Delsarte–Yudin and Cohn–Woo three-point bounds for 18 particles on the sphere S³ with the Gaussian core exp(−1.5r²)

N = 18 classical particles lie on the unit sphere in ℝ⁴, and r is the chord between two. The energy E sums exp(−1.5r²) over all 153 pairs, and E₀ is its minimum.

Bounds are rounded outwards (lower ones down, upper ones up). The percentages that pairs and triples leave or close come from the printed bounds, and shares of the slack are rounded so that they add up.

With t = x·y = 1 − r²/2, a pair has f(t) = exp(3t − 3). The zonal polynomials of S³ are P₁ = t, P₂ = (4t² − 1)/3, P₃ = 2t³ − t, P₄ = (16t⁴ − 12t² + 1)/5, P₅ = (16t⁵ − 16t³ + 3t)/3, … By the addition theorem, each structure factor S_k = 1 + (1/9) Σ_pairs P_k(t) is a sum of squares. For h = Σ c_k P_k,
E = 162 c₀ − 9 h(1) + Σ_pairs (f − h) + 9 Σ_(k≥1) c_k S_k,
so E₀ ≥ 162 c₀ − 9 h(1) if h ≤ f and c₁, c₂, … ≥ 0.

Where should h touch f? The uniform moments are ⟨t^j⟩ = 0, 1/4, 0, 1/8, 0, … If S₁ to S_m vanished, a particle's 17 partners would have Σ t^j = 18⟨t^j⟩ − 1 = −1, 7/2, −1, 5/4, −1, … up to j = m. Rule m, the Gauss or Radau quadrature for these sums, puts w partners at each root t of a polynomial. As f's derivatives are nonnegative, its Hermite interpolant there is an h ≤ f. Each has c_k ≥ 0, and proves E₀ ≥ 9 Σ w f. The last column is the rule's own 1 + Σ w P_(m+1)(t), which no real configuration can make negative. All entries are calculated from the unrounded t and w.
m | polynomial | t (w) | f(t) | lower bound | S_(m+1)
1 | 17t + 1 | −1/17 (17) | 0.04173 | 6.38 | −4.6
2 | (t + 1)(32t − 5) | −1 (3.16), 5/32 (13.84) | 0.002479, 0.07956 | 9.97 | −4.2
3 | 26t² + 6t − 5 | −0.569 (7.44), 0.338 (9.56) | 0.009036, 0.1373 | 12.416 | −1.1
4 | (t + 1)(30t² + 2t − 5) | −1 (0.78), −0.443 (7.71), 0.376 (8.5) | 0.002479, 0.01318, 0.1539 | 12.713 | 0.80
At m = 5, 4t³ + 6t² − 1 has a root outside (−1, 1). Rule 4 has S₆ = 4.2, S₇ = −0.39, S₈ = 0.29, S₉ = 0.47, S₁₀ = 1.9. Imposing S_k ≥ 0 up to k = 18 gives 12.720.

For an explicit h of degree 4, round the nodes to −1, −0.4, −0.4, 0.4, 0.4 (doubled where h is tangent). Calculated unrounded and shown to 5 decimals, f's divided differences are
order 0: 0.00248, 0.015, 0.015, 0.1653, 0.1653
order 1: 0.02086, 0.04499, 0.18788, 0.4959
order 2: 0.04021, 0.17862, 0.38502
order 3: 0.09886, 0.25801
order 4: 0.11368
h = 0.00248 + 0.02086(t + 1) + 0.04021(t + 1)(t + 0.4) + 0.09886(t + 1)(t + 0.4)² + 0.11368(t + 1)(t + 0.4)²(t − 0.4)
= 0.04797 + 0.1466t + 0.24544t² + 0.25801t³ + 0.11368t⁴
= 0.12354 + 0.2756 P₁ + 0.24802 P₂ + 0.129 P₃ + 0.03552 P₄.
Here f − h = (t + 1)(t + 0.4)²(t − 0.4)² f⁽⁵⁾(ξ)/120 ≥ 0, h(1) = 0.8117 and E₀ ≥ 12.70.

Could real particles follow rule 4? Call its shells A, B, C. The polynomials ℓ_a = Σ ℓ_ak P_k that are 1 on shell a and 0 on the others are 0.1087 + 0.087 P₁ + 0.9783 P₂, 0.2767 − 1.3668 P₁ − 1.6435 P₂, 0.6146 + 1.2798 P₁ + 0.6652 P₂. Sums of their products would be uniform averages, so a pair in shell c, at t, would carry 18 Σ ℓ_ak ℓ_bk P_k(t)/n_k − ℓ_a(1)δ_bc − ℓ_b(1)δ_ac triangles with the other sides a and b, where n_k = 1, 4, 9 counts harmonics. The table uses the unrounded t and ℓ, and takes each triangle on one of its sides.
ab on c | Gram determinant | count
AA on A | −4 | −0.255
AB on A | −2.082 | 0.594
AC on A | −0.389 | −0.556
BB on A | −0.785 | −1.626
BC on A | −0.004 | 8.746
CC on A | −0.566 | 0.314
BB on B | 0.238 | 2.734
BC on B | 0.614 | 4.145
CC on B | 0.395 | 3.471
CC on C | 0.682 | 4.325
The count is negative for AA on A, AC on A and BB on A. The count is positive, although a negative determinant forbids the triangle, for AB on A, BC on A and CC on A.

For three distinct particles x, y, z let u = x·y, v = x·z, p = y·z − uv and q = (1 − u²)(1 − v²). The zonal polynomials of the azimuths about x become Q₀ = 1, Q₁ = p, Q₂ = (3p² − q)/2, Q₃ = (5p³ − 3pq)/2, Q₄ = (35p⁴ − 30p²q + 3q²)/8, Q₅ = (63p⁵ − 70p³q + 15pq²)/8, … Averaged over triples, M_k[i, j] = 16⟨u^i v^j Q_k⟩ + ⟨u^(i+j) (1 − u²)^k⟩ is positive semidefinite, by the same addition theorem, and the Gram determinant requires q ≥ p². A semidefinite program adds this up to total degree D, and interval arithmetic verifies its bound.
D | moments | nearest shells t (w) with w > 0.06, uncertified | lower bound | seconds
8 | 40 | −1 (0.6), −0.74 (1), −0.4 (7), 0.38 (8.3) | 12.7365 | 0.2
10 | 66 | …, −0.83 (0.8), −0.44 (6.6), −0.14 (0.9), 0.37 (7.6), 0.49 (0.6) | 12.7564 | 0.5
12 | 101 | −1 (0.5), −0.77 (1.1), −0.4 (7), 0.25 (1.4), 0.4 (7.1) | 12.7660 | 1.1
14 | 146 | −0.98 (0.7), −0.65 (1.7), −0.38 (6.2), 0.37 (8.4) | 12.7725 | 2.8
16 | 203 | …, −0.73 (1.2), −0.43 (5.7), −0.24 (1.1), 0.15 (1), 0.4 (7.5) | 12.7794 | 11
At D = 12, 14 and 16 the partners aren't all resolved into sharp shells. Each t is a group's mean, and the rms spread about the means is 0.05, 0.06 and 0.05.

The best of 1000 numerical descents has, numerically, 7 kinds of site, with t from −0.999 to 0.514. Its verified energy gives 12.7794 ≤ E₀ ≤ 12.8203. Random positions average 20.076, so the correlation energy (the amount that the upper bound saves) is 7.256. Pairs alone leave 1.4% of the correlation energy. Triples close 16.5% of that at D = 8, 36.3% at D = 10, 45.9% at D = 12, 52.3% at D = 14 and 59.2% at D = 16, leaving 0.56%.

At D = 10 the gain over pairs (uncertified) falls to 7% without M₁, 30% without M₂ and 17% without M₃. It stays above 95% without any one of q ≥ p², M₀, M₄ and M₅. At D = 16, S₁ to S₈ are 0, 0.0017, 0, 0.060, 1.1, 3.2, 0.41, 0.33 in the relaxed optimum (where 0 means under 10⁻⁴) and 7.2×10⁻⁸, 0.0035, 2.5×10⁻⁵, 0.093, 1.3, 2.8, 0.45, 0.48 in the trial. On the trial, the certificate's slack comes from penalized triangles (32%), M₂ (25%), M₃ (14%), M₄ (11%), M₁ (8%), M₇ (7%) and smaller terms (3%).